Two unequal rooms joined by two doors

The hard box 0 < x < 9, 0 < y < 6 has a thin hard wall at x = 6, open for 1 < y < 2 and 3 < y < 5. Bound the lowest levels of the continuum −∇².

Bounds, including those on the lowest level's shift, are rounded outwards (lower ones down, upper ones up). Gaps, percentages and the shift come from the printed numbers.

Without the wall, the first levels are 13π²/324 = 0.3960 and 25π²/324 = 0.7615. With the doors shut, the first is π²/18 = 0.548311. At energy E, the mode sin qy with q = mπ/6 has κ = √(q² − E), and with unit value at the wall and zero at both ends, its slope drops there by D = κ(coth 6κ + coth 3κ).

Weinstein's method lowers the levels by relaxing ψ = 0 on the wall to the single condition ∫gψ dy = 0. Take g = 1 on (0, 0.75), 5 on (0.75, 1), 8 on (2, 2.25), 5 on (2.25, 2.75), 12 on (2.75, 3), 8 on (5, 5.25) and 1 on (5.25, 6), so that G = ∫g sin qy dy = [1 + 4 cos(3q/4) − 5 cos(q) + 8 cos(2q) − 3 cos(9q/4) + 7 cos(11q/4) − 12 cos(3q) + 8 cos(5q) − 7 cos(21q/4) − cos(6q)]/q. At E = 0.52:

m | κ | D | G | G²/D ≤
1 | 0.49583i | −2.907 | 8.919 | −27.36
2 | 0.7594 | 1.535 | 2.615 | 4.46
3 | 1.3955 | 2.792 | −1.081 | 0.42
4 | 1.9663 | 3.933 | −5.461 | 7.59
5 | 2.5167 | 5.033 | 5.553 | 6.13
6 | 3.0577 | 6.115 | 3.836 | 2.41
7 | 3.5936 | 7.187 | 0.734 | 0.08
8 | 4.1263 | 8.253 | −1.910 | 0.45
9 | 4.657 | 9.314 | −1.814 | 0.36
10 | 5.186 | 10.37 | 1.468 | 0.21

The later terms add at most 4.29, for a total of at most −0.96. A negative total means that the constraint removes the one level below E, so λ₁ ≥ 0.52. From above, let ψ solve −∇²ψ = Eψ in each room. Across the doors it is piecewise linear, with 0 at the ends and 3 at 1.5, 6 at 3.5, 6 at 4 and 5 at 4.5. Its transform is F = [−6 sin(q) + 12 sin(3q/2) − 6 sin(2q) − 12 sin(3q) + 12 sin(7q/2) + 2 sin(4q) + 8 sin(9q/2) − 10 sin(5q)]/q². At E = 0.528:

m | κ | D | F | F²D ≤
1 | 0.50383i | −4.198 | 8.277 | −287.5
2 | 0.7541 | 1.525 | −4.983 | 37.9
3 | 1.3926 | 2.786 | 0.671 | 1.3
4 | 1.9643 | 3.929 | 4.738 | 88.3
5 | 2.515 | 5.030 | −4.023 | 81.5
6 | 3.0564 | 6.113 | −1.621 | 16.1
7 | 3.5924 | 7.185 | 0.409 | 1.3
9 | 4.656 | 9.312 | 0.435 | 1.8
10 | 5.185 | 10.37 | 0.053 | 0.1
11 | 5.714 | 11.43 | 1.483 | 25.2

The modes that the table skips have F = 0. The later terms add at most 22.4, for a total of at most −11.6. This has the sign of ∫|∇ψ|² − Eψ², so λ₁ ≤ 0.528. With several functions of each kind the sums become matrices, whose negative eigenvalues count the levels. The first row below starts afresh, with a constant g on each piece of wall and a single hat function in each door, and later rows subdivide these, most finely near the wall's tips. Levels that the first row already fixes to within 0.05% are left out.

functions g, ψ | λ₁ | λ₂ | λ₃ | λ₅ | λ₁'s gap/shift | time
3, 2 | 0.516 to 0.531 | 1.04 to 1.16 | 1.336 to 1.359 | 1.80 to 1.98 | 59% | 0.1 s
10, 8 | 0.5210 to 0.5250 | 1.079 to 1.109 | 1.349 to 1.355 | 1.890 to 1.926 | 16% | 0.1 s
20, 16 | 0.5224 to 0.5236 | 1.090 to 1.098 | 1.351 to 1.353 | 1.903 to 1.913 | 4.7% | 0.2 s
44, 36 | 0.522940 to 0.523024 | 1.093 to 1.094 | 1.351 to 1.352 | 1.907 to 1.909 | 0.33% | 0.5 s

The shift of λ₁ from the shut room is 0.02528 to 0.02538, and the table divides by the first. That is 17% of what removing the wall would give, with 50% of it open.